First stop band for sound in a laminate of three layers

Longitudinal waves cross an infinite laminate of period 1, obeying −(p u′)′ = λ w u with λ = (2πν)². Its layers have thicknesses d = 0.6, 0.3 and 0.1, moduli p = 50, 10 and 4, and densities w = 2, 1 and 2. Bound the frequencies ν₁ and ν₂ at the edges of the first gap.

Bounds are rounded outwards (lower ones down, upper ones up). Percentages come from the printed numbers, and those after “at least” are rounded down.

The edges are the two lowest antiperiodic eigenvalues λⱼ = 1/xⱼ, and by Hadamard's theorem the period's transfer matrix has (2 + tr T)/4 = Π(1 − λxⱼ). A layer with r = d/p, m = wd and φ² = λrm multiplies (u, pu′) by [[cos φ, r sin φ/φ], [−λm sin φ/φ, cos φ]]. The running product T is a power series with exact rational coefficients, shown here cut short and rounded:

through layer | r | m | T₁₁ | T₁₂ | T₂₁ | T₂₂
1 | 0.012 | 1.2 | 1 − 0.0072λ + 8.6400×10⁻⁶λ² | 0.012 − 0.0000288λ | −1.2λ + 0.00288λ² | 1 − 0.0072λ + 8.6400×10⁻⁶λ²
2 | 0.03 | 0.3 | 1 − 0.0477λ + 0.00018482λ² | 0.042 − 0.0003438λ | −1.5λ + 0.01089λ² | 1 − 0.0153λ + 5.8455×10⁻⁵λ²
3 | 0.025 | 0.2 | 1 − 0.0877λ + 0.00060861λ² | 0.067 − 0.00085213λ | −1.7λ + 0.024347λ² | 1 − 0.0262λ + 0.00017351λ²

The full, unrounded product has
(2 + tr T)/4 ≈ 1 − 0.028475 λ + 0.0001955283 λ² − 5.322732×10⁻⁷ λ³ + 7.754469×10⁻¹⁰ λ⁴ − 7.027533×10⁻¹³ λ⁵ + …

The xⱼ are the Green's operator's eigenvalues, all positive, and Newton's identities give its traces sₙ = Σ xⱼⁿ:
s₁ = Σr Σm/4 = 0.067×1.7/4 = 0.028475
s₂ ≈ 0.028475 s₁ − 0.0001955283 × 2 ≈ 0.0004197690
s₃ ≈ 0.028475 s₂ − 0.0001955283 s₁ + 5.322732×10⁻⁷ × 3 ≈ 7.982074×10⁻⁶
s₄ ≈ 0.028475 s₃ − 0.0001955283 s₂ + 5.322732×10⁻⁷ s₁ − 7.754469×10⁻¹⁰ × 4 ≈ 1.572675×10⁻⁷
s₅ ≈ 0.028475 s₄ − 0.0001955283 s₃ + 5.322732×10⁻⁷ s₂ − 7.754469×10⁻¹⁰ s₁ + 7.027533×10⁻¹³ × 5 ≈ 3.122335×10⁻⁹

Since x₁ ≤ s₁, ν₁ ≥ 0.943 (Lyapunov, Krein). The ratio sₙ/sₙ₋₁ bounds x₁ from below, being a weighted mean of the xⱼ. Likewise the roots of (s₃ − xs₂)(s₅ − xs₄) = (s₄ − xs₃)² are Ritz values, and bound x₁ and x₂ from below. From these s₂ to s₅, x² − 0.0240340x + 8.23632×10⁻⁵ ≈ 0, so x₁ ≥ 0.019893 and x₂ ≥ 0.00414. Each leaves less of s₅ for the other: x₁⁵ + x₂⁵ ≤ s₅, with x₂ ≤ x₁, gives x₁ ≤ 0.019901 and x₂ ≤ 0.00588. The exact traces confirm all four. Without rounding, in terms of ν = 1/(2π√x), and ending at other traces, against a true gap of about 1.206 (uncertified, from the roots of 2 + tr T):

last trace | ν₁ | ν₂ | share of the gap proved
1 | ≥ 0.943 | ≥ 1.33 | none
2 | [1.11, 1.32] | ≥ 1.33 | 0.829%
3 | [1.125, 1.155] | ≥ 1.56 | 33.6%
4 | [1.1278, 1.1312] | [1.80, 3.34] | 55.5%
5 | [1.12820, 1.12840] | [2.09, 2.48] | 79.7%
6 | [1.1282404, 1.1282499] | [2.25, 2.37] | 93.0%
7 | [1.1282423, 1.1282429] | [2.315, 2.341] | 98.4%
8 | [1.1282424, 1.1282425] | [2.3297, 2.3356] | 99.6%
9 | [1.1282424, 1.1282425] | [2.3331, 2.3346] | 99.9%

Nine traces take 14 ms and forbid 1.1282425 < ν < 2.3331, a band 70% as wide as its central frequency. By their upper bounds, the two edges supply at least 69% and 16% of s₁, and 98% and 1.2% of s₃. The travel time is Σ√(rm) ≈ 0.120 + 0.0949 + 0.0707, so Bragg's condition gives ν ≈ 1.75, inside the gap.